Anisotropic two-mode Rabi model with a cross-Kerr term: fifth level of a sector

A doublet (σz = ±1, σ₊ = σ₋† = |↑⟩⟨↓|) couples to untruncated oscillators a and b. In units of a's quantum,
H = a†a + b†b + 1.5σz + 0.25a†a b†b + 0.6(abσ₊ + a†b†σ₋) + 0.4(a†b†σ₊ + abσ₋).
Enclose the fifth-lowest eigenvalue E among the states that H connects to |0,0,↓⟩ (no quanta in a, none in b).

Bounds are rounded outwards (lower ones down, upper ones up). Gaps come from the printed numbers.

abσ₊ annihilates |0,0,↓⟩, and a†b†σ₊ and a†b†σ₋ alternately generate |0,0,↓⟩, |1,1,↑⟩, |2,2,↓⟩, |3,3,↑⟩, |4,4,↓⟩, …. In this chain d(n) = ⟨n|H|n⟩ and β(n) = ⟨n−1|H|n⟩², counting sites from 0.
|2j,2j,↓⟩: d(2j) = 2j + 2j − 1.5 + 0.25(2j)² = j² + 4j − 1.5, β(2j) = 0.36(2j)².
|2j+1,2j+1,↑⟩: d(2j+1) = (2j+1) + (2j+1) + 1.5 + 0.25(2j+1)² = j² + 5j + 3.75, β(2j+1) = 0.16(2j+1)².
Thus d = −1.5, 3.75, 3.5, 9.75, 10.5, 17.75, 19.5, 27.75, … and β = 0, 0.16, 1.44, 1.44, 5.76, 4, 12.96, 7.84, ….

For any weight q > 0, a link can lower the energy by at most qψ(n)² + (β/q)ψ(n−1)², by a completed square. So H ≥ diag R, with R(n) = d(n) − q(n) − β(n+1)/q(n+1) and q(0) = 0. For the tail, q(2j) = 0.9(2j) and q(2j+1) = 0.64(2j+1) give
R(2j) = j² + 4j − 1.5 − 0.9(2j) − 0.25(2j+1) = j² + 1.7j − 1.75,
R(2j+1) = j² + 5j + 3.75 − 0.64(2j+1) − 0.4(2j+2) = j² + 2.92j + 2.31.
Beyond site 8, R(n) ≥ R(9) = 29.99 ≥ x = 12.091, so there the pivots of H − x, eliminated inwards by p(n) = d(n) − x − β(n+1)/p(n+1), are at least q(n). From q(9) = 5.76, rounding down:
p(8): 18.409 − 12.96/5.76 → 16.159
p(7): 15.659 − 23.04/16.159 → 14.233
p(6): 7.409 − 7.84/14.233 → 6.858
p(5): 5.659 − 12.96/6.858 → 3.769
p(4): −1.591 − 4/3.769 → −2.653
p(3): −2.341 + 5.76/2.653 → −0.17
p(2): −8.591 + 1.44/0.17 → −0.121
p(1): −8.341 + 1.44/0.121 → 3.559
p(0): −13.591 − 0.16/3.559 → −13.636
With four negative pivots, Sylvester's law of inertia allows at most four levels below x, so E ≥ 12.091.

Cutting the chain after site 8 can only raise each level (Ritz). At x = 12.093, rounding up:
p(8): 18.407 → 18.407
p(7): 15.657 − 23.04/18.407 → 14.406
p(6): 7.407 − 7.84/14.406 → 6.863
p(5): 5.657 − 12.96/6.863 → 3.769
p(4): −1.593 − 4/3.769 → −2.654
p(3): −2.343 + 5.76/2.654 → −0.172
p(2): −8.593 + 1.44/0.172 → −0.22
p(1): −8.343 + 1.44/0.22 → −1.797
p(0): −13.593 + 0.16/1.797 → −13.503
Five are negative, so E < 12.093.

Likewise, with more digits and enough sites to converge, for levels 1 to 6:
level | uncoupled | lower | upper
1 | −1.5 | −1.5321 | −1.5320
2 | 3.5 | 2.3122 | 2.3123
3 | 3.75 | 4.6992 | 4.6993
4 | 9.75 | 7.6889 | 7.6890
5 | 10.5 | 12.0920 | 12.0921
6 | 17.75 | 15.2170 | 15.2171
Levels 2 and 3 stay at least 2.38 apart.

Levels 4 to 6 have the mean spacing D ≈ 3.76. Each row is a separate certificate, whose pivots keep more digits than the worked ones.
last site kept | lower (pivots) | upper (chain cut there) | gap/D | time
4 | 12.00 | 12.63 | 0.17 | 3 ms
5 | 12.02 | 12.25 | 0.061 | 4 ms
6 | 12.046 | 12.107 | 0.016 | 4 ms
8 | 12.09185 | 12.09206 | 5.6e-5 | 4 ms
9 | 12.0920134 | 12.0920199 | 1.7e-6 | 3 ms
11 | 12.0920181580 | 12.0920181616 | 9.6e-10 | 5 ms

The uncertified eigenvector's largest weights are 47% on |3,3,↑⟩, 38% on |4,4,↓⟩ and 11% on |5,5,↑⟩, with ⟨a†a⟩ ≈ 3.68, ⟨b†b⟩ ≈ 3.68 and ⟨σz⟩ ≈ 0.155.